Rotating before bounding: the Majorana–Hubbard model on a graph of six sites and eight bonds

The γᵢ are Hermitian, with γᵢγⱼ + γⱼγᵢ = 2δᵢⱼ, and act on 8 states, of both fermion parities. A string is a Hermitian product such as iγ₁γ₂, and squares to 1. Enclose the lowest eigenvalue E₀ of
  (a) H = 3iγ₁γ₂ + 3iγ₁γ₃ − iγ₂γ₃ + 3iγ₂γ₄ + 3iγ₃γ₅ − iγ₄γ₅ + 3iγ₄γ₆ + 3iγ₅γ₆ − 2γ₂γ₃γ₄γ₅
  (b) H = −2iγ₁γ₂ + 3iγ₁γ₃ + 3iγ₂γ₃ + 2iγ₂γ₄ + 3iγ₃γ₅ + 3iγ₄γ₅ − 2iγ₄γ₆ + 3iγ₅γ₆ − 2γ₂γ₃γ₄γ₅

Bounds, including intermediate ones, are rounded outwards (lower ones down, upper ones up). Percentages come from the rounded numbers as printed.

(a) A sum Σ aP of mutually anticommuting strings squares to Σ a², so it is at least −√(Σ a²). Splitting the terms into such groups,
  3iγ₁γ₂ + 3iγ₁γ₃ − 2γ₂γ₃γ₄γ₅ ≥ −√(9 + 9 + 4) = −√22
  3iγ₂γ₄ − iγ₄γ₅ + 3iγ₄γ₆ ≥ −√(9 + 1 + 9) = −√19
  3iγ₃γ₅ + 3iγ₅γ₆ ≥ −√(9 + 9) = −3√2
  −iγ₂γ₃ ≥ −1
and E₀ ≥ −1 − 3√2 − √19 − √22 ≥ −14.2920.

A unitary U = exp(iθG/2) keeps the spectrum but changes this bound, so G and θ can be chosen to improve it. A string P that anticommutes with G becomes U†PU = cP + i·sPG, where c = cos θ and s = sin θ. G = iγ₁γ₂ with c = 0.96, s = −0.28 sends
  3iγ₁γ₃ → (72i/25)γ₁γ₃ + (21i/25)γ₂γ₃, −iγ₂γ₃ → −(24i/25)γ₂γ₃ + (7i/25)γ₁γ₃, 3iγ₂γ₄ → (72i/25)γ₂γ₄ − (21i/25)γ₁γ₄, −2γ₂γ₃γ₄γ₅ → −1.92γ₂γ₃γ₄γ₅ + 0.56γ₁γ₃γ₄γ₅
and gives H′ = 3iγ₁γ₂ + (79i/25)γ₁γ₃ − (3i/25)γ₂γ₃ + (72i/25)γ₂γ₄ − (21i/25)γ₁γ₄ + 3iγ₃γ₅ − iγ₄γ₅ + 3iγ₄γ₆ + 3iγ₅γ₆ − 1.92γ₂γ₃γ₄γ₅ + 0.56γ₁γ₃γ₄γ₅.

Grouping again,
  3iγ₁γ₂ + (79i/25)γ₁γ₃ − (21i/25)γ₁γ₄ − 1.92γ₂γ₃γ₄γ₅ ≥ −4.836
  −(3i/25)γ₂γ₃ ≥ −0.12
  (72i/25)γ₂γ₄ + 0.56γ₁γ₃γ₄γ₅ + 3iγ₄γ₆ ≥ −4.197
  3iγ₃γ₅ − iγ₄γ₅ + 3iγ₅γ₆ ≥ −4.359
so E₀ ≥ −13.512.

For an upper bound, use the original H and start from the state with iγ₁γ₂ = iγ₃γ₅ = iγ₄γ₆ = −1. Apply U in turn for
  G = iγ₁γ₄, c₁ = 4/5, s₁ = −3/5
  G = iγ₃γ₆, c₂ = 4/5, s₂ = −3/5
  G = iγ₂γ₃, c₃ = 12/13, s₃ = 5/13
Only products of the fixed strings have nonzero means in the starting state, so ⟨iγ₁γ₂⟩ = −c₁c₃ + s₁s₂s₃ = −3/5, ⟨iγ₁γ₃⟩ = −s₁s₂c₃ − c₁s₃ = −16/25, ⟨iγ₂γ₃⟩ = ⟨iγ₄γ₅⟩ = 0, ⟨iγ₂γ₄⟩ = s₁c₃ + c₁s₂s₃ = −48/65, ⟨iγ₃γ₅⟩ = −c₂c₃ = −48/65, ⟨iγ₄γ₆⟩ = −c₁c₂ = −16/25, ⟨iγ₅γ₆⟩ = s₂ = −3/5, ⟨γ₂γ₃γ₄γ₅⟩ = −s₁c₂ = 12/25. This gives ⟨H⟩ = 3·(−3/5) + 3·(−16/25) + 3·(−48/65) + 3·(−48/65) + 3·(−16/25) + 3·(−3/5) − 2·(12/25) = −834/65 ≤ −12.8307.

Hence −13.512 ≤ E₀ ≤ −12.8307, a gap of 5.3% of the trial energy's depth below the spectrum's mean (at 0). Numerically (uncertified) E₀ ≈ −12.9156, so the lower bound has 88% of the slack.

(b) Grouping the terms,
  −2iγ₁γ₂ + 3iγ₁γ₃ + 3iγ₂γ₃ ≥ −√(4 + 9 + 9) = −√22
  3iγ₃γ₅ + 3iγ₄γ₅ + 3iγ₅γ₆ ≥ −√(9 + 9 + 9) = −3√3
  −2γ₂γ₃γ₄γ₅ − 2iγ₄γ₆ ≥ −√(4 + 4) = −2√2
  2iγ₂γ₄ ≥ −2
and E₀ ≥ −2 − 2√2 − 3√3 − √22 ≥ −14.7150.

G = iγ₃γ₄ with c = 0.6, s = −0.8 sends
  3iγ₁γ₃ → (9i/5)γ₁γ₃ + (12i/5)γ₁γ₄, 3iγ₂γ₃ → (9i/5)γ₂γ₃ + (12i/5)γ₂γ₄, 2iγ₂γ₄ → (6i/5)γ₂γ₄ − (8i/5)γ₂γ₃, 3iγ₃γ₅ → (9i/5)γ₃γ₅ + (12i/5)γ₄γ₅, 3iγ₄γ₅ → (9i/5)γ₄γ₅ − (12i/5)γ₃γ₅, −2iγ₄γ₆ → −(6i/5)γ₄γ₆ + (8i/5)γ₃γ₆
and gives H′ = −2iγ₁γ₂ + (9i/5)γ₁γ₃ + (12i/5)γ₁γ₄ + (i/5)γ₂γ₃ + (18i/5)γ₂γ₄ − (3i/5)γ₃γ₅ + (21i/5)γ₄γ₅ − (6i/5)γ₄γ₆ + (8i/5)γ₃γ₆ + 3iγ₅γ₆ − 2γ₂γ₃γ₄γ₅.
G = iγ₅γ₆ with c = 0.96, s = 0.28 sends
  −(3i/5)γ₃γ₅ → −(72i/125)γ₃γ₅ + (21i/125)γ₃γ₆, (21i/5)γ₄γ₅ → (504i/125)γ₄γ₅ − (147i/125)γ₄γ₆, −(6i/5)γ₄γ₆ → −(144i/125)γ₄γ₆ − (42i/125)γ₄γ₅, (8i/5)γ₃γ₆ → (192i/125)γ₃γ₆ + (56i/125)γ₃γ₅, −2γ₂γ₃γ₄γ₅ → −1.92γ₂γ₃γ₄γ₅ + 0.56γ₂γ₃γ₄γ₆
and gives H″ = −2iγ₁γ₂ + (9i/5)γ₁γ₃ + (12i/5)γ₁γ₄ + (i/5)γ₂γ₃ + (18i/5)γ₂γ₄ − (16i/125)γ₃γ₅ + (213i/125)γ₃γ₆ + (462i/125)γ₄γ₅ − (291i/125)γ₄γ₆ + 3iγ₅γ₆ − 1.92γ₂γ₃γ₄γ₅ + 0.56γ₂γ₃γ₄γ₆.

Grouping again,
  −2iγ₁γ₂ + (9i/5)γ₁γ₃ + 0.56γ₂γ₃γ₄γ₆ ≥ −2.749
  (i/5)γ₂γ₃ − (16i/125)γ₃γ₅ ≥ −0.238
  (12i/5)γ₁γ₄ + (18i/5)γ₂γ₄ + (462i/125)γ₄γ₅ − (291i/125)γ₄γ₆ ≥ −6.149
  −1.92γ₂γ₃γ₄γ₅ + (213i/125)γ₃γ₆ + 3iγ₅γ₆ ≥ −3.949
so E₀ ≥ −13.085.

For an upper bound, use the original H and start from the state with iγ₁γ₃ = iγ₂γ₄ = iγ₅γ₆ = −1. Apply U in turn for
  G = iγ₃γ₆, c₁ = 4/5, s₁ = 3/5
  G = iγ₂γ₆, c₂ = 15/17, s₂ = 8/17
  G = iγ₁γ₂, c₃ = 12/13, s₃ = 5/13
  G = iγ₂γ₃, c₄ = 24/25, s₄ = 7/25
Then ⟨iγ₁γ₂⟩ = s₁s₂c₄ + c₁c₃s₄ = 528/1105, ⟨iγ₁γ₃⟩ = −c₁c₃c₄ + s₁s₂s₄ = −696/1105, ⟨iγ₂γ₃⟩ = −c₁s₃ = −4/13, ⟨iγ₂γ₄⟩ = −c₂c₃c₄ = −864/1105, ⟨iγ₃γ₅⟩ = −s₁c₄ − c₁s₂c₃s₄ = −744/1105, ⟨iγ₄γ₅⟩ = 0, ⟨iγ₄γ₆⟩ = s₂ = 8/17, ⟨iγ₅γ₆⟩ = −c₁c₂ = −12/17, ⟨γ₂γ₃γ₄γ₅⟩ = s₁c₂c₃ = 108/221. This gives ⟨H⟩ = −2·(528/1105) + 3·(−696/1105) + 3·(−4/13) + 2·(−864/1105) + 3·(−744/1105) − 2·(8/17) + 3·(−12/17) − 2·(108/221) = −968/85 ≤ −11.3882.

Hence −13.085 ≤ E₀ ≤ −11.3882, a gap of 15% of the trial energy's depth below the spectrum's mean (at 0). Numerically E₀ ≈ −11.6297, so the lower bound has 86% of the slack.